Certifying the spin gap of a C₁₂H₁₀ hydrocarbon with two pentagons in the Hubbard model

The molecule is C₁₂H₁₀, with the SMILES C=CC1=CC=CC1=C1C=CC=C1. Its 12 carbons, numbered in that order, have one π orbital each, and the 13 bonds are 1–2–…–12, 3–7 and 8–12. The Hamiltonian is H = −t Σ hᵢⱼ + U Σ nᵢ↑nᵢ↓, where hᵢⱼ = Σσ (c†ᵢσ cⱼσ + h.c.) hops along a bond. Here t = 1 and U = 3, so energies are in units of t.

For 12 π electrons in this finite lattice model, E(S) is the lowest energy with total spin S. Which spin lies lowest, and by how much?

Bounds are rounded outwards (lower ones down, upper ones up). Gaps and ratios come from the rounded numbers.

The Hückel levels are −2.366, −1.938, −1.277, −1, −0.618, −0.450, −0.235, 0.874, 1.425, 1.618, 1.771 and 2.197, so 12 free electrons close a shell below a gap of 0.215. Atom by atom, the frontier orbitals are (0.49, 0.22, −0.39, −0.45, 0.19, 0.53, 0.05, −0.12, −0.05, 0.10, 0.10, −0.05) at −0.450 and (0.31, 0.07, −0.29, 0.25, 0.35, −0.17, −0.39, 0.37, 0.24, −0.31, −0.31, 0.24) at −0.235. The odd ring on atoms 3, 4, 5, 6 and 7 puts the graph outside Lieb's theorem. The table has the first four of the seven possible spins.

S | multiplets | free electrons | E(S) ≤ (Lanczos vector)
0 | 226,512 | −15.30 | −8.396
1 | 382,239 | −15.08 | −8.183
2 | 196,625 | −13.59 | −7.397
3 | 44,044 | −11.17 | −5.957

The trial states suggest Δ = E(1) − E(0) ≈ 0.213, but a positive lower bound on Δ needs a lower bound on E(1) above −8.396. We minimize ⟨H⟩ over moments for which ⟨A†B⟩ is a positive semidefinite matrix, and verify the dual solution in interval arithmetic. The sector enters as ⟨A†Z⟩ = 0 for Z = Σnᵢ − 12 and the total Sᶻ − S and S⁺, which annihilate a multiplet's top state. Moments are averaged over the symmetry (9↔12, 10↔11). Rung 0 draws A and B from 1, cᵢσ, nᵢ, nᵢ↑nᵢ↓, cᵢ↑cᵢ↓ and the spins Sᵢ, and each later rung adds a family, all together with adjoints, spin-rotated images and i ↔ j.

rung | added | moments | seconds | E(0) ≥ | E(1) ≥ | Δ ≥ | Δ ≤
0 | – | 354 and 648 | 0.5 | −15.159 | −14.985 | −6.589 | 6.976
1 | nᵢ↓cᵢ↑ on the 12 atoms | 496 and 932 | 1.1 | −9.665 | −9.272 | −0.876 | 1.482
2 | Sᶻᵢcⱼ↑ + S⁻ᵢcⱼ↓ on the 13 bonds | 1053 and 2086 | 6.7 | −8.935 | −8.739 | −0.343 | 0.752
3 | c†ᵢσ cⱼσ′ and cᵢσ cⱼσ′ on the 13 bonds | 1666 and 3696 | 28 | −8.897 | −8.711 | −0.315 | 0.714

No rung proves Δ > 0: the last leaves 0.528 between the bounds on E(1), which is 2.5 times the expected gap. The differences of each rung's two lower bounds, 0.393, 0.196 and 0.186 from rung 1 on, are only estimates. At rung 2, a rotation-invariant mixture with only ⟨S²⟩ ≥ 2 has 1053 moments and gives E(1) ≥ −8.948, a loss of 0.209. Keeping Sᶻ = 1 but dropping the condition on S⁺ gives −8.747, a loss of 0.008.

Some uncertified moments at rung 3, beside the symmetry-averaged trial states', are:

moment | S = 0, optimum | S = 0, trial | S = 1, optimum | S = 1, trial
⟨Sᶻ₁⟩ | 0.000 | 0.000 | 0.152 | 0.244
⟨Sᶻ₂⟩ | 0.000 | 0.000 | −0.019 | −0.080
⟨Sᶻ₃⟩ | 0.000 | 0.000 | 0.096 | 0.205
⟨Sᶻ₄⟩ | 0.000 | 0.000 | 0.098 | 0.103
⟨Sᶻ₅⟩ | 0.000 | 0.000 | 0.057 | 0.018
⟨Sᶻ₆⟩ | 0.000 | 0.000 | 0.120 | 0.258
⟨Sᶻ₇⟩ | 0.000 | 0.000 | 0.054 | −0.078
⟨Sᶻ₈⟩ | 0.000 | 0.000 | 0.064 | 0.200
⟨h₁₂⟩ | 1.362 | 1.444 | 1.289 | 1.274
⟨h₂₃⟩ | 0.908 | 0.797 | 0.964 | 1.010
⟨h₃₄⟩ | 1.073 | 1.286 | 0.931 | 0.652
⟨h₃₇⟩ | 0.778 | 0.627 | 0.826 | 0.845
⟨h₄₅⟩ | 1.013 | 0.768 | 1.116 | 1.370
⟨h₅₆⟩ | 1.151 | 1.372 | 1.051 | 0.810
⟨h₆₇⟩ | 0.947 | 0.733 | 0.975 | 1.018
⟨h₇₈⟩ | 1.012 | 1.287 | 0.938 | 0.994
electrons per orbital at −1.000 | 1.795 | 1.788 | 1.788 | 1.779
electrons per orbital at −0.618 | 1.572 | 1.772 | 1.437 | 1.800
electrons per orbital at −0.450 | 1.462 | 1.661 | 1.295 | 1.028
electrons per orbital at −0.235 | 0.780 | 0.399 | 1.043 | 1.009

For other values of U the first rungs give these lower bounds on Δ.

U | E(0) ≤ | E(1) ≤ | difference | rung 1 | rung 2
1 | −12.520 | −12.353 | 0.167 | −0.067 | 0.055
2 | −10.225 | −10.035 | 0.190 | −0.508 | −0.161
4 | −6.987 | −6.786 | 0.201 | −1.104 | −0.454
8 | −3.974 | −3.855 | 0.119 | −1.154 | −0.450
16 | −2.066 | −2.005 | 0.061 | −0.743 | −0.254